Delsarte–Yudin bounds for 31 particles on the sphere S² with the attractive–repulsive power law r⁴ − 8r

N = 31 classical particles lie on the unit sphere in ℝ³, and r is the chord between two. The energy E sums r⁴ − 8r over all 465 pairs, and E₀ is its minimum. Particles may coincide.

Bounds are rounded outwards (lower ones down, upper ones up). Gaps and the slack on the trial come from the printed bounds.

Write r⁴ − 8r as f(t), with t = x·y = 1 − r²/2. The zonal polynomials of S² are P₁ = t, P₂ = (3t² − 1)/2, P₃ = (5t³ − 3t)/2, P₄ = (35t⁴ − 30t² + 3)/8, P₅ = (63t⁵ − 70t³ + 15t)/8, … By the addition theorem, each structure factor S_k = 1 + (2/31) Σ_pairs P_k(t) is a sum of squares. For h = Σ c_k P_k,
E = 480.5 c₀ − 15.5 h(1) + Σ_pairs (f − h) + 15.5 Σ_(k≥1) c_k S_k,
so E₀ ≥ 480.5 c₀ − 15.5 h(1) if h ≤ f and c₁, c₂, … ≥ 0. Numerically f = −5.33 − 1.60 P₁ + 4.19 P₂ + 0.711 P₃ + 0.416 P₄ + 0.274 P₅ + 0.194 P₆ + … The negative P₁ term rules out h = f.

Linear programs find h, and interval arithmetic proves h ≤ f. The dual optimum (uncertified) gives a particle w partners at each contact point t, and its first negative S_k shows the least degree worth trying next.
degree | t (w) with w ≥ 0.01 | f(t) | lower bound | next S_k ≤ −0.002 (k ≤ 30) | seconds
1 | 0.206 (30) | −7.56 | −3516 | S₂ = −12 | 0.03
2 | 0.558 (30) | −6.74 | −3135 | S₃ = −11 | 0.05
3 | 0.029 (14.1), 0.766 (15.9) | −7.377, −5.254 | −2908 | S₅ = −4.9 | 0.05
5 | 0.131 (16.7), 0.824 (13.3) | −7.526, −4.622 | −2899.6 | S₆ = −7.9 | 0.05
7 | −0.106 (8.9), 0.458 (12.5), 0.876 (8.6) | −7.005, −7.154, −3.922 | −2873.6 | S₈ = −2.9 | 0.06
9 | −0.18 (6.5), 0.273 (9.3), 0.668 (8.9), 0.917 (5.3) | −6.72, −7.532, −6.078, −3.232 | −2866.0 | S₁₁ = −1.0 | 0.06
12 | −0.223 (5.2), 0.155 (7.1), 0.497 (7.6), 0.772 (6.4), 0.934 (3.7) | −6.529, −7.544, −7.012, −5.194, −2.889 | −2863.8 | S₁₅ = −3.2 | 0.07
16 | −0.241 (4.7), 0.099 (5.7), 0.357 (5.2), 0.609 (6.6), 0.829 (5), 0.942 (2.8) | −6.443, −7.492, −7.418, −6.463, −4.561, −2.711 | −2863.3 | S₁₈ = −0.91 | 0.09
30 | −0.244 (4.6), …, 0.598 (5), 0.74 (2.1), 0.846 (4), 0.943 (2.6) | −6.429, …, −6.527, −5.498, −4.345, −2.688 | −2863.2 | – | 0.1

The best of 300 descents has, numerically, the point group Cs and 18 kinds of site, with t from −0.564 to 0.943. Its S_k start 13, 0.76, 0.66, 0.80, 0.0022, 0.31. Its verified energy gives −2863.2 ≤ E₀ ≤ −2799.5. Random positions average −2480.0, so the correlation energy (the amount that the upper bound saves) is 319.5. Relative to the correlation energy, the gap is 224% at degree 1, 105% at 2, 34% at 3, 31% at 5, 23% at 7, 21% at 9, 20% at 12, 20% at 16 and 20% at 30.

A short certificate is exactly
h = −6.005 + 2.42 P₂ + 1.84 P₃ + 0.09 P₅ + 0.37 P₆ + 0.02 P₈ + 0.09 P₉,
with h ≤ f proved on 16 subintervals. It has h(1) = −1.175 against f(1) = 0, so E₀ ≥ −2867.2. Its slack on the trial is 67.7. From unrounded values, the S_k supply 73.3% of that, including S₂ (42.0%), S₃ (28.0%) and S₆ (2.7%). The table shares out the rest, assigning the trial's pairs to the nearest local minimum of f − h.
t | P₂, P₃, P₅, P₆, P₈, P₉ | f | h | pairs | share of slack
−0.175 | −0.454, 0.249, −0.283, −0.13, 0.02, −0.259 | −6.741 | −6.742 | 106 | 23.2%
0.249 | −0.407, −0.335, 0.339, 0.022, −0.15, 0.179 | −7.548 | −7.554 | 122 | 1.5%
0.68 | 0.194, −0.234, −0.331, −0.06, 0.318, 0.223 | −5.990 | −5.992 | 155 | 1.4%
0.917 | 0.761, 0.552, 0.078, −0.131, −0.384, −0.408 | −3.232 | −3.232 | 82 | 0.6%

The same h gives E₀ ≥ −3.0025N² + 0.5875N for every N.
N | lower | upper
29 | −2508.1 | −2449.0
30 | −2684.7 | −2621.3
31 | −2867.2 | −2799.5
32 | −3055.8 | −2983.5
33 | −3250.4 | −3173.5